Bottom of the lowest band, from local energies, in a one-dimensional lattice without a centre of inversion

A particle in the infinite continuum has H = −∇² + V, where

V = −0.2 C₁ − 0.3 C₂ + 0.1 C₃
C₁ = cos x
C₂ = sin x
C₃ = sin 3x

Here x is the position times the lattice's wave number b, and energies are in units of ħ²b²/2m. Bound the least energy E₀, which is measured from V's mean.

Bounds are rounded outwards (lower ones down, upper ones up). Percentages come from the printed numbers.

Term by term V ≥ −(0.2×1 + 0.3×1 + 0.1×1) = −0.6, and subdividing the cell proves V ≥ v = −0.417. To improve on E₀ ≥ −0.417, write H = (∇ + ∇S)†·(∇ + ∇S) + ε, with S real and periodic. Here ε = V + ∇²S − |∇S|² is the local energy of exp(−S). The first term is nonnegative and annihilates exp(−S), so min ε ≤ E₀ ≤ max ε (Barta).

Build S from C₁, C₂ and C₃. Each symmetrized wave C below has −∇²C = tC, so its coefficient in ∇Cᵢ·∇Cⱼ is that in CᵢCⱼ times (tᵢ + tⱼ − t)/2.

wave | t | size at most
C₁ | 1 | 1
C₂ | 1 | 1
C₃ | 9 | 1
C₄ = cos 2x | 4 | 1
C₅ = sin 2x | 4 | 1
C₆ = cos 4x | 16 | 1
C₇ = sin 4x | 16 | 1
C₈ = cos 6x | 36 | 1

C₁² = 1/2 + (1/2) C₄, so |∇C₁|² = 1/2 − (1/2) C₄
C₁C₂ = (1/2) C₅, so ∇C₁·∇C₂ = −(1/2) C₅
C₁C₃ = (1/2) C₅ + (1/2) C₇, so ∇C₁·∇C₃ = (3/2) C₅ − (3/2) C₇
C₂² = 1/2 − (1/2) C₄, so |∇C₂|² = 1/2 + (1/2) C₄
C₂C₃ = (1/2) C₄ − (1/2) C₆, so ∇C₂·∇C₃ = (3/2) C₄ + (3/2) C₆
C₃² = 1/2 − (1/2) C₈, so |∇C₃|² = 9/2 + (9/2) C₈

For S = s₁C₁ + s₂C₂ + s₃C₃, ε has mean −0.5 s₁² − 0.5 s₂² − 4.5 s₃², and its terms include C₁ times −0.2 − s₁, C₂ times −0.3 − s₂ and C₃ times 0.1 − 9 s₃.

The coefficients −0.2, −0.3 and 1/90 would make ∇²S cancel V. Tuned for a term-by-term estimate, S = −0.2 C₁ − 0.3 C₂ + 0.011 C₃ gives
ε = −0.0655445 + 0.001 C₃ − 0.0151 C₄ + 0.0666 C₅ + 0.0099 C₆ − 0.0066 C₇ − 0.0005445 C₈.
The waves add up to at most 0.09975 in size, so E₀ ≥ −0.1653.

Tuned for the true minimum, S = −0.14 C₁ − 0.24 C₂ + 0.011 C₃ gives
ε = −0.0391445 − 0.06 C₁ − 0.06 C₂ + 0.001 C₃ − 0.01108 C₄ + 0.03822 C₅ + 0.00792 C₆ − 0.00462 C₇ − 0.0005445 C₈.
At x = 0, ε ≈ −0.1028, and subdivision proves −0.1031 ≤ ε ≤ 0.081 everywhere.

Since min ε is concave in S, it can be maximized numerically, and then proved by subdivision. The listed waves join S in order of their terms' sizes in the last ε above. The shortfall is measured from the upper end of −0.06222 ≤ E₀ ≤ −0.06221, which Ritz's method and a Schur complement give in 53 fully symmetric functions (the ground state is positive, so it has that symmetry).

waves in S | rounded coefficients of C₁, C₂, C₃ | E₀ ≥ | relative shortfall | time
C₁, C₂ and C₃ | −0.14, −0.24, 0.011 | −0.1000 | 61% | 10 ms
+ C₄, C₅ | −0.19, −0.28, 0.009 | −0.0717 | 15% | 9 ms
+ C₆, C₇, C₈ | −0.19, −0.28, 0.010 | −0.0670 | 7.7% | 19 ms
+ 8 more from the previous row's ε | −0.19, −0.28, 0.011 | −0.0649 | 4.3% | 25 ms
+ 16 more from the previous row's ε | −0.19, −0.29, 0.011 | −0.0645 | 3.7% | 87 ms

Add one wave to C₁, C₂ and C₃ and optimize again. C₄ with a rounded coefficient of −0.0043 gives E₀ ≥ −0.0976 (removing 6.4% of the shortfall) and C₅ with 0.013 gives −0.0717 (75%). C₆, C₇ and C₈ each remove little or nothing.

Second-order perturbation theory gives −0.2²×(1/2)/1 − 0.3²×(1/2)/1 − 0.1²×(1/2)/9 ≈ −0.06556, which is provably too low, by about 5.4% of |E₀|.